The vertical singlet–triplet gap of allopurinol, by partitioning

Allopurinol, C₅H₄N₄O, has the SMILES O=c1[nH]cnc2[nH]ncc12, whose order numbers its heavy atoms. It is held planar, with these (y, z) in Å: O1 (−2.17, −1.61), C2 (−1.06, −1.09), N3 (0.12, −1.90), C4 (1.40, −1.44), N5 (1.75, −0.19), C6 (0.67, 0.65), N7 (0.71, 2.00), N8 (−0.54, 2.56), C9 (−1.38, 1.54), C10 (−0.69, 0.30). Hydrogens lie on the outer bisectors, with N–H = 1.01 Å and C–H = 1.09 Å. Ĥ is the Coulomb Hamiltonian of 8 of its 12 valence π electrons (62 electrons in all are frozen) in 8 orbitals: π₃² π₄² π₅² π₆² of Hartree–Fock (RHF) in 6-31G, and the 4 virtual π combinations closest to the STO-3G space. Its rounded integrals define a finite-basis problem, not the continuum one. Energies are in mEh, with totals counted from E(RHF) = −484.090 Eh. The Fock levels are π₃ −539 (30% on O1), π₄ −446 (34% on N3), π₅ −397 (36% on N7), π₆ −341 (24% on N8), π₇ 153 (40% on C4), π₈ 182 (39% on C2), π₉ 265 (28% on C9) and π₁₀ 398 (28% on C10). Percentages are uncertified weights of orbitals on atoms and, below, of vectors in excitations i → a of the RHF determinant (only the largest are listed). The active orbitals are then relaxed to minimize the mean energy of the two states below (CASSCF), and keep their names.

Bound G = E(triplet) − E(singlet) between the lowest states of each spin in these orbitals (labels in Cs), from growing sets of perturbatively selected configurations. Bounds are rounded outwards. Widths are taken from the printed bounds; other table entries, intermediate steps and diagnostics use unrounded values.

As an exception, the bounds on G come from the printed bounds on the two energies. The Ritz bound U is rounded up.

Each set starts from the heaviest configuration in its spin's lowest state, as found by an untimed diagonalization. The kept configurations give a Ritz bound U, with residual r. Replacing Ĥ's block among the others by anything smaller gives a lower bound, as a small Schur complement. Two choices are a flat floor q, and a scaled diagonal U + κ(D − U), with D each configuration's mean energy. The best q and κ are found from that whole block, and proved by Cholesky factorizations. For small r, the scaled bound is usually about U − e₂/κ, where e₂ = Σr²/(D − U) is the second-order correction.

The singlet (1764 ¹A′ states) starts from RHF's occupations. Its largest second-order terms are 3.64 (π₃² → π₈²), 3.56 (π₆² → π₉²) and 3.45 (π₄ π₆ → π₇ π₉). With a residual norm of 253.05 and q = 158, the flat bound is 80.33 − √(77.67² + 253.05²) ≈ −184.4.
kept | ms | U | ‖r‖ | q | flat bound | e₂ | κ | scaled bound | state that limits κ
1 | 1400 | 2.7 | 253 | 158 | −184.4 | 70.6 | 0.28 | −152.3 | 13% π₅ → π₇
6 | 2000 | −10.5 | 238 | 165 | −177.9 | 58.6 | 0.32 | −139.9 | 30% π₅ → π₇
28 | 2600 | −36.1 | 193 | 183 | −155.7 | 35.5 | 0.36 | −120.3 | 28% π₅ → π₇
107 | 1200 | −68.1 | 101 | 237 | −110.5 | 7.10 | 0.49 | −84.8 | 3.2% π₃ π₅ π₆² → π₇² π₈²
313 | 1200 | −73.8 | 68.8 | 321 | −89.7 | 2.71 | 0.56 | −79.2 | 3.3% π₃ π₅ π₆² → π₇² π₈²
795 | 2400 | −76.42 | 30.4 | 345 | −79.12 | 0.470 | 0.68 | −77.16 | 1.9% π₃ π₅² π₆² → π₇² π₈² π₉
With 313 kept, the scaled bound is 2.3 under the uncertified −76.941, and the flat one 13. Plain U − e₂ is no bound: with 1 kept it gives −67.9, above that −76.941.

The triplet (2352 ³A′ states) starts from π₆ → π₇. Left outside is a state that is 26% π₅ → π₇, too low for a useful κ. With a residual norm of 253.70 and q = 120, the flat bound is 154.93 − √(34.93² + 253.70²) ≈ −101.2.
kept | ms | U | ‖r‖ | q | flat bound | e₂ | κ | scaled bound | state that limits κ
1 | 1500 | 189.9 | 254 | 120 | −101.2 | – | – | – | 26% π₅ → π₇
7 | 2300 | 159.6 | 235 | 147 | −84.4 | – | – | – | 46% π₅ → π₇
36 | 3000 | 134.8 | 211 | 204 | −54.6 | 47.7 | 0.22 | −2.8 | 54% π₄ → π₇
131 | 2800 | 106.3 | 162 | 229 | −30.6 | 24.3 | 0.34 | 37.0 | 29% π₄ → π₈
406 | 3000 | 84.6 | 97.6 | 429 | 49.5 | 6.63 | 0.51 | 69.5 | 6.3% π₄ π₅ → π₈²
1060 | 6300 | 78.3 | 53.4 | 603 | 71.7 | 1.68 | 0.65 | 75.4 | 2.7% π₃ π₅ π₆² → π₇² π₈ π₉
With 406 kept, the scaled bound is 6.8 under the uncertified 76.346, and the flat one 27. Plain U − e₂ is no bound: with 36 kept it gives 87.1, above that 76.346. Ignoring the signs outside the kept 406, as Gershgorin's discs do, would cut κ from 0.51 to −1.46.

Row by row, with the better lower bound, G lies in [−103.9, 342.2], [−73.9, 299.5], [33.3, 255.1], [105.1, 191.1], [143.3, 163.8] and [151.82, 155.46]. The last is [4.131, 4.231] eV, with a width of 2.4% of the uncertified |G| = 153.3 mEh. In this space the singlet is lower, as row 3 is the first to show.